The best order of 9 unequal ions on a ring

9 classical particles move on a circle of radius 1: 4 of kind A (charge q = 1), 2 of kind B (charge q = 4) and 3 of kind C (charge q = 6). A pair at chord distance r adds qq′/r. Find the order in the ground state, and enclose its energy E₀.

Bounds, including the cost of other orders, are rounded outwards (lower ones down, upper ones up), and the closest rival's energy down and its slack up. Percentages come from the printed bounds.

Clusters first. Each pair is best off diametrically opposite, which gives AA 6 × 0.5, AB 8 × 2, AC 12 × 3, BB 1 × 8, BC 6 × 12, CC 3 × 18. So E₀ ≥ 189. The sum of a triple's three such pair energies has the minimum (certified as below) AAA 1.732 (×4), AAB 5.032 (×12), AAC 7.158 (×18), ABB 13.321 (×4), ABC 18.665 (×24), ACC 26.110 (×12), BBC 36.823 (×3), BCC 48.317 (×6), CCC 62.354 (×1). Each pair lies in 7 triples, and dividing the total by 7 gives E₀ ≥ 210.49. The 126 clusters of 4, divided by 21, give 227.93. The 126 clusters of 5, divided by 35, give 243.14.

In a fixed cyclic order a pair's angle θ stays between 0 and 2π, and with r = 2 sin(θ/2) its energy has a second derivative of at least (1/8)qq′. Under shifts δ with Σqδ = 0, the pairs' Taylor terms ½ × (1/8)qq′(δ − δ′)² add up to (15/8)Σqδ², as Σq = 30. So trial angles with net torques G (per radian) bound their whole order by E ≥ E_trial − Σ (2/15)G²/q. Take ABBACACAC at 0, 33.8, 82.7, 116.5, 156.3, 197.3, 238.2, 279.2, 320.1 degrees. For each later particle, a row gives the distance, the pair energy and the torque on that particle, each calculated from the angles.
A₁ | 0.581, 6.87989, 11.322 | 1.321, 3.02729, 1.72 | 1.701, 0.58799, 0.182 | 1.957, 3.06533, 0.322 | 1.977, 0.50575, −0.038 | 1.748, 3.43339, −0.955 | 1.296, 0.77146, −0.453 | 0.682, 8.7925, −12.111
B₂ | 0.828, 19.32839, 21.255 | 1.321, 3.02729, 1.72 | 1.753, 13.68727, 3.755 | 1.979, 2.02091, 0.147 | 1.955, 12.27727, −1.327 | 1.683, 2.37668, −0.763 | 1.199, 20.00927, −13.349
B₃ | 0.581, 6.87989, 11.322 | 1.198, 20.0326, 13.389 | 1.683, 2.37668, 0.763 | 1.954, 12.27959, 1.333 | 1.979, 2.02091, −0.147 | 1.754, 13.68073, −3.745
A₄ | 0.681, 8.81369, 12.174 | 1.296, 0.77146, 0.453 | 1.747, 3.43506, 0.958 | 1.977, 0.50575, 0.038 | 1.958, 3.06477, −0.32
C₅ | 0.7, 8.56635, 11.456 | 1.311, 27.46414, 15.825 | 1.757, 3.4153, 0.929 | 1.98, 18.18138, 1.294
A₆ | 0.699, 8.5864, 11.513 | 1.311, 0.76289, 0.44 | 1.756, 3.41692, 0.931
C₇ | 0.7, 8.56635, 11.456 | 1.311, 27.46414, 15.825
A₈ | 0.699, 8.5864, 11.513
particle | G | slack
A₁ | 0.011 | 1.61×10⁻⁵
B₂ | −0.116 | 0.000449
B₃ | 0.06 | 0.000120
A₄ | −0.079 | 0.000832
C₅ | 0.136 | 0.000411
A₆ | −0.103 | 0.00141
C₇ | 0.066 | 9.68×10⁻⁵
A₈ | −0.013 | 2.25×10⁻⁵
C₉ | 0.038 | 3.21×10⁻⁵
The rows' pair energies sum to 27.0636 + 72.72708 + 57.2704 + 16.59073 + 57.62717 + 12.76621 + 36.03049 + 8.5864. The minimum for ABBACACAC is therefore in [288.6586, 288.6621].

trial for ABBACACAC | lower | upper | gap/E₀
equal spacing | 266 | 291 | 8.7%
equilibrium rounded to 5° | 284.3 | 289.0 | 1.6%
equilibrium rounded to 1° | 288.571 | 288.670 | 0.034%
equilibrium rounded to 0.1° | 288.6586 | 288.6621 | 0.0012%
Measured from the final upper bound, the cluster bounds leave 35%, 27%, 21% and 16%.

The closest rival, ABACACABC, taken at 0, 33.7, 67.3, 107.2, 148, 188.8, 228.9, 263, 320.1, has the torques 0.017, −0.08, 0.081, −0.116, −0.013, 0.121, 0.003, −0.07, 0.059, so it can't go below its energy less its slack, 288.7397 − 0.0021 = 288.7376. Certifying all 76 orders (up to rotation and reflection) at their equilibria, in interval arithmetic, took 0.2 s. The table has the lowest 14 and the highest two.
rank | order | spacings, each to the nearest degree | E, at least
1 | ABBACACAC | 34, 49, 34, 40, 41, 41, 41, 41, 40 | 288.66190
2 | ABACACABC | 34, 34, 40, 41, 41, 40, 34, 57, 40 | 288.7395
3 | ABACABCAC | 34, 34, 40, 40, 34, 57, 41, 41, 40 | 288.7493
4 | ABABCACAC | 33, 33, 33, 57, 41, 41, 41, 41, 40 | 288.832
5 | AACACABBC | 20, 39, 41, 41, 40, 34, 49, 57, 39 | 288.919
6 | AACABBCAC | 20, 39, 40, 34, 49, 57, 41, 41, 39 | 288.933
7 | ABACABACC | 34, 34, 40, 40, 34, 34, 40, 66, 40 | 288.975
8 | AACBACABC | 20, 39, 57, 34, 40, 40, 34, 57, 39 | 288.995
9 | AACABCABC | 20, 39, 40, 34, 57, 40, 34, 57, 39 | 288.999
10 | AACABCBAC | 20, 39, 40, 34, 57, 57, 34, 40, 39 | 289.013
11 | AACABACBC | 20, 39, 40, 34, 34, 40, 58, 58, 39 | 289.047
12 | AACACBABC | 20, 39, 41, 41, 57, 33, 33, 57, 39 | 289.059
13 | AABBCACAC | 20, 32, 49, 57, 41, 41, 41, 41, 38 | 289.069
14 | ABABACACC | 34, 33, 33, 33, 40, 41, 41, 66, 40 | 289.102
75 | AAAABBCCC | 18, 18, 18, 31, 49, 58, 67, 66, 37 | 290.86
76 | AAAABCCCB | 18, 17, 18, 31, 56, 66, 66, 56, 31 | 291.19
The first equilibrium's energy is at most 288.66191. So 288.66190 ≤ E₀ ≤ 288.66191, and the ground state is ABBACACAC. Any inequivalent order costs at least 0.077 more, about 0.027% of E₀.